Two-photon Rabi model with a Kerr term: can a converged truncation be trusted?

A doublet (σz = ±1, σ₊ = σ₋† = |↑⟩⟨↓|) couples to an untruncated oscillator a. In units of a's quantum,
H = a†a + 10σz + 0.0005a†²a² + 0.6(a² + a†²)(σ₊ + σ₋).
Among the states that H connects to |1,↓⟩ (one quantum), the lowest level seems to settle when a few are kept. Is that plateau the sector's ground energy?

Bounds are rounded outwards (lower ones down, upper ones up). Gaps and percentages come from the printed numbers.

a²σ₊ annihilates |1,↓⟩, and a†²σ₊ and a†²σ₋ alternately generate |1,↓⟩, |3,↑⟩, |5,↓⟩, |7,↑⟩, |9,↓⟩, …. In this chain d(n) = ⟨n|H|n⟩ and β(n) = ⟨n−1|H|n⟩², counting sites from 0.
|4j+1,↓⟩: d(2j) = (4j+1) − 10 + 0.0005(4j+1)(4j) = 0.008j² + 4.002j − 9, β(2j) = 0.36(4j+1)(4j).
|4j+3,↑⟩: d(2j+1) = (4j+3) + 10 + 0.0005(4j+3)(4j+2) = 0.008j² + 4.01j + 13.003, β(2j+1) = 0.36(4j+3)(4j+2).
Thus d = −9, 13.003, −4.99, 17.021, −0.964, 21.055, 3.078, 25.105, … and β = 0, 2.16, 7.2, 15.12, 25.92, 39.6, 56.16, 75.6, ….

Cut after sites 1, 2, 3, 4, 6 and 8, the chain gives the upper bounds −9.0977343, −9.1060911, −9.1075907, −9.1078422, −9.1079140 and −9.1079190.

Further along, a flat wave of alternating sign has about this energy:
n | (d(n) + d(n+1))/2 | β(n+1) | β(n+2) | mean d minus both √β
2 | 6.0155 | 15.12 | 25.92 | −2.96
4 | 10.0455 | 39.6 | 56.16 | −3.74
10 | 22.2315 | 182.16 | 216 | −5.96
20 | 42.8615 | 650.16 | 712.8 | −9.34
40 | 85.3215 | 2450.16 | 2570.4 | −14.9
100 | 222.3015 | 14762.16 | 15055.2 | −21.9
200 | 482.6015 | 58322.16 | 58903.2 | −1.60
400 | 1123.2015 | 231842.16 | 232999.2 | 159

For any weight q > 0, a link can lower the energy by at most qψ(n)² + (β/q)ψ(n−1)², by a completed square. So H ≥ diag R, with R(n) = d(n) − q(n) − β(n+1)/q(n+1) and q(0) = 0. The weights q(2j) = 0.6(4j+1) and q(2j+1) = 0.64(4j+3) give, for n ≥ 1,
R(2j) = 0.008j² + 4.002j − 9 − 0.6(4j+1) − 0.5625(4j+2) = 0.008j² − 0.648j − 10.725,
R(2j+1) = 0.008j² + 4.01j + 13.003 − 0.64(4j+3) − 0.6(4j+4) = 0.008j² − 0.95j + 8.683.
So the lowest energy is E ≥ R(80) = −23.845.

Now keep up to 153 sites exact. Positive Schur pivots on those sites prove each lower bound. With S = d(0) − E ≈ 11.4:
last site kept | lower (pivots) | upper (chain cut there) | gap/S | time
19 | −23.9 (tail) | −9.1 | 1.3 | 5 ms
37 | −23.9 (tail) | −10.4 | 1.2 | 9 ms
61 | −23.85 (tail) | −15.26 | 0.75 | 8 ms
89 | −23.69 (tail) | −18.85 | 0.42 | 10 ms
120 | −20.49 (tail) | −20.31 | 0.016 | 10 ms
152 | −20.42259 | −20.42247 | 1.1e-5 | 10 ms
(tail): set by the least R further out.

So the plateau is misleading: E lies at least 11.31 below −9.1079190. The last trial state peaks on site 98, |197,↓⟩, with ⟨a†a⟩ ≈ 198 and ⟨σz⟩ ≈ −0.042, where the chain cut after site 8 has ⟨a†a⟩ ≈ 1.02 and ⟨σz⟩ ≈ −0.989 (uncertified). The first bound is short by 30% of S.